Rydberg blockade on a 26-site patch of the kagome lattice, at detuning Δ = 0

26 atoms sit on a triangular grid of spacing 1 (dots are empty):
 1   .   .   .   .   .   .
   2   .   3   .   4   .
 5   6   7   8   9   .   .
   .  10   .  11   .   .
 .   .  12  13  14  15  16
   .   .  17   .  18   .
 .   .  19  20  21  22  23
   .  24   .  25   .  26
A radius of 2.3 blockades 108 pairs. No such pair may be doubly excited. In units of half the Rabi frequency, H = −Σ σˣᵢ − Δk on the allowed configurations, where k counts excited atoms and Δ = 0. Bound the lowest energy E₀.

Bounds, including those on Hψ/ψ, ⟨k⟩ and the cliques' levels, are rounded outwards (lower ones down, upper ones up). Widths come from the printed bounds.

Keeping the blockade only inside the cliques {1,2,5,6}, {3,4,9}, {7,8,10,11,12,13}, {14,15,16}, {17,19,20,24,25}, {18,21,22,23,26} enlarges the space, which can only lower the energy. Each clique is then a superatom whose drive grows as √size, with lowest level −√6 > −2.45, −√5 > −2.237, −√4 = −2 and −√3 > −1.733, so E₀ ≥ −2.45 − 2×2.237 − 2 − 2×1.733 = −12.39.

Off-diagonal elements are ≤ 0, so E₀ ≥ min Hψ/ψ for any ψ > 0 (Barta). The N(k) configurations with k excitations leave at most F(k) atoms free to be excited. Take ψ = 0.48ᵏ. Then Hψ/ψ (last column) is lowest for an excited set that leaves the most free:
k | N | such a set | its free atoms | F | −k/0.48 − 0.48F ≥
0 | 1 | {} | {1…26} | 26 | −12.48
1 | 26 | {1} | {3,4,7…26} | 22 | −12.65
2 | 217 | {1,4} | {7,10,12…26} | 17 | −12.33
3 | 719 | {1,4,7} | {14…26} | 13 | −12.49
4 | 963 | {1,16,24,26} | {3,4,7…13} | 9 | −12.66
5 | 442 | {1,4,7,15,26} | {17,19,20,24} | 4 | −12.34
6 | 57 | {1,3,12,15,24,26} | {} | 0 | −12.5
So this ψ gives E₀ ≥ −12.66. From above, ψ = 0.4ᵏ weights the rows by N×0.16ᵏ ≈ 1, 4.16, 5.56, 2.95, 0.631, 0.0463, 0.000956. The unrounded weights give ⟨k⟩ ≥ 1.873, so E₀ ≤ −(2/0.4)⟨k⟩ ≤ −9.36.

Now let ψ be any function of k. Barta gives E₀ ≥ −12.49 if every ratio r(k) = ψ(k+1)/ψ(k) has F(k)r(k) ≤ 12.49 − k/r(k−1). Rounding each down:
  r(0) = 12.49/26 → 0.48038
  r(1) = (12.49 − 1/0.48038)/22 → 0.4731
  r(2) = (12.49 − 2/0.4731)/17 → 0.48603
  r(3) = (12.49 − 3/0.48603)/13 → 0.48596
  r(4) = (12.49 − 4/0.48596)/9 → 0.4732
  r(5) = (12.49 − 5/0.4732)/4 → 0.48091
and finally 12.49 − 6/0.48091 ≈ 0.014 ≥ 0. This is a tridiagonal eigenproblem with squared off-diagonals (k+1)F(k) = 26, 44, 51, 52, 45, 24. Rayleigh's upper bound replaces F(k) by its mean (k+1)N(k+1)/N(k), giving 26, 2²×217/26 ≈ 33.4, 3²×719/217 ≈ 29.8, 4²×963/719 ≈ 21.4, 5²×442/963 ≈ 11.5, 6²×57/442 ≈ 4.64.

Barta's and Rayleigh's bounds, each optimized separately, with parameters counted after symmetry and widths relative to the 9.7755 that driving provably gains:
  ψ(k), from the two tridiagonal eigenvalues (6 parameters): [−12.4898, −9.4156], 31%
  a factor per excited atom (26 parameters, 0.2 s): [−11.8157, −9.7255], 21%
  × a function of k (31 parameters, 0.1 s): [−11.0190, −9.7372], 13%
  × a factor per free atom (54 parameters, 0.8 s): [−10.0042, −9.7731], 2.4%
  eigenvector (all 2425 configurations): [−9.7756, −9.7755]

Eigenvectors also give E₀ ≥ −9.2351 at Δ = −0.25 and −10.3688 at 0.25. By concavity in Δ, the ground state's ⟨k⟩ lies between 4(9.7755 − 9.2351) = 2.1616 and 4(10.3688 − 9.7755) = 2.3732.